The mean radius and kinetic energy of a quark pair in the Cornell potential, for l = 3

One particle moves in the 3D continuum with H = −½∇² + V, where V = −1/r + r. Its lowest state with angular momentum l = 3 is ψ, with energy E₀. Enclose the mean radius ⟨r⟩ and the kinetic energy ⟨T⟩, using trial functions that are r³ exp(−κr) times a polynomial of n terms. Bounds are rounded outwards. Widths are taken from the printed bounds; other table entries, intermediate steps and diagnostics use unrounded values.

The bound τ is rounded up, except where it multiplies another number. The table's energies E and the margin after “within” are rounded up too.

As r is convex in 1/r, it lies above its tangent at r = 8/3, 16/3 − 64/(9r). So V ≥ 16/3 − 73/(9r), and the second l = 3 level is at least β = 16/3 − (73/9)²/50 = 16271/4050 ≈ 4.017.

Take the radial trial function φ = (1 − 3r)g, with g = r³ exp(−9r/4). Averages over the density g²r² are [rᵏ] = (k + 8)!/(40320×(9/2)ᵏ). Hφ = hg, with h = 20/r − 1065/32 + 275r/32 − 3r². The squared norm is 1 − 12 + 40 = 29, while [(1 − 3r)h] = 45/4 − 2985/32 + 1735/8 − 1535/12 + 880/9 = 30155/288 ≈ 104.705 and [h²] ≈ 2025/14 − 47925/64 + 1451.392 − 354315/256 + 1215.734 − 15125/27 + 7040/27 ≈ 379.45. So E ≈ 3.6105, which before rounding leaves the variance σ² ≈ 0.048766. By Temple and Eckart, φ's angle to ψ has tan θ ≤ τ = σ/(β − E) = 0.22083/0.40702 ≈ 0.5426.

A small angle alone does not bound an unbounded A. But expanding ⟨ψ|A|φ⟩ about either state shows that their means differ by at most τ(Δ + Δ_ψ), where Δ and Δ_ψ are the standard deviations of A in φ and ψ. For A = r, φ has ⟨A⟩ = 658/261 ≈ 2.521 and ⟨A²⟩ = 200/29, so Δ = 0.7354. The gap limits ψ's spread: Aψ's excited part has the energy ½⟨A′²⟩, so Δ_ψ² ≤ ⟨A′²⟩/(2(β − E)) ≤ 1.109². So ⟨A⟩ ≤ 2.521 + 0.5426×(0.7354 + 1.109) ≈ 3.522. From below, A ≥ 0 is enough (Weinhold): ⟨A⟩ ≥ ⟨ψ|A|φ⟩²/2.521 ≥ (2.521 − 0.5426×0.7354)²/(2.521(1 + τ²)) ≈ 1.380.

Take A = T. For l = 3, the kinetic energy T obeys T/2 − 1/r ≥ −1/16, so T ≤ 2(H + 1/16). The error δ = φ − ψ cos θ has ‖δ‖² ≤ τ²/(1 + τ²) = 0.22743 and, by Temple, ⟨δ|H − E₀|δ⟩ = E − E₀ ≤ σ²/(β − E) = 0.120. So ⟨δ|T|δ⟩ ≤ 2(0.120 + 0.227×3.673) < 1.92. In φ, ⟨A⟩ = 1413/928 ≈ 1.523, and since √⟨A⟩ is a norm, cos θ √⟨A⟩ in ψ is within 1.39 of 1.234. That gives [0.00, 8.86].

Each row takes the round κ with the least τ, in a range set by a numerical estimate of ⟨r⟩, with round coefficients up to n = 2 and Ritz vectors beyond, all evaluated in exact rationals. The times leave out the search:
n | κ | ms | E | σ | τ | ⟨r⟩ in φ | in ψ | ⟨T⟩ in φ | in ψ
1 | 5/3 | 0.3 | 3.67223 | 0.436 | 1.27 | 2.700 | [0.34, 5.36] | 1.389 | [0.0, 32.9]
2 | 9/4 | 0.7 | 3.61052 | 0.221 | 0.543 | 2.521 | [1.38, 3.53] | 1.523 | [0.00, 8.86]
3 | 5/2 | 1 | 3.60298 | 0.133 | 0.321 | 2.572 | [1.93, 3.16] | 1.453 | [0.10, 4.78]
4 | 9/4 | 3 | 3.59691 | 0.0597 | 0.142 | 2.542 | [2.30, 2.80] | 1.479 | [0.66, 2.68]
6 | 7/3 | 3 | 3.59631 | 0.0139 | 0.0330 | 2.539 | [2.49, 2.60] | 1.481 | [1.26, 1.73]
8 | 7/2 | 5 | 3.59628 | 0.00364 | 0.00864 | 2.539 | [2.527, 2.555] | 1.482 | [1.42, 1.55]
12 | 3 | 8 | 3.59628 | 5.41×10⁻⁵ | 0.000129 | 2.53891 | [2.53873, 2.53914] | 1.4815 | [1.4806, 1.4825]

The last intervals are 0.016% and 0.13% of their middles wide. Finite differences (uncertified) give ⟨r⟩ = 2.539 and ⟨T⟩ = 1.482, and the rest of the spectrum from 4.66, so β keeps 40% of the gap. The worked φ's true tan θ is 0.079, against 0.55. For ⟨r⟩, the true Δ_ψ is 0.664, against the last row's bound of 1.09.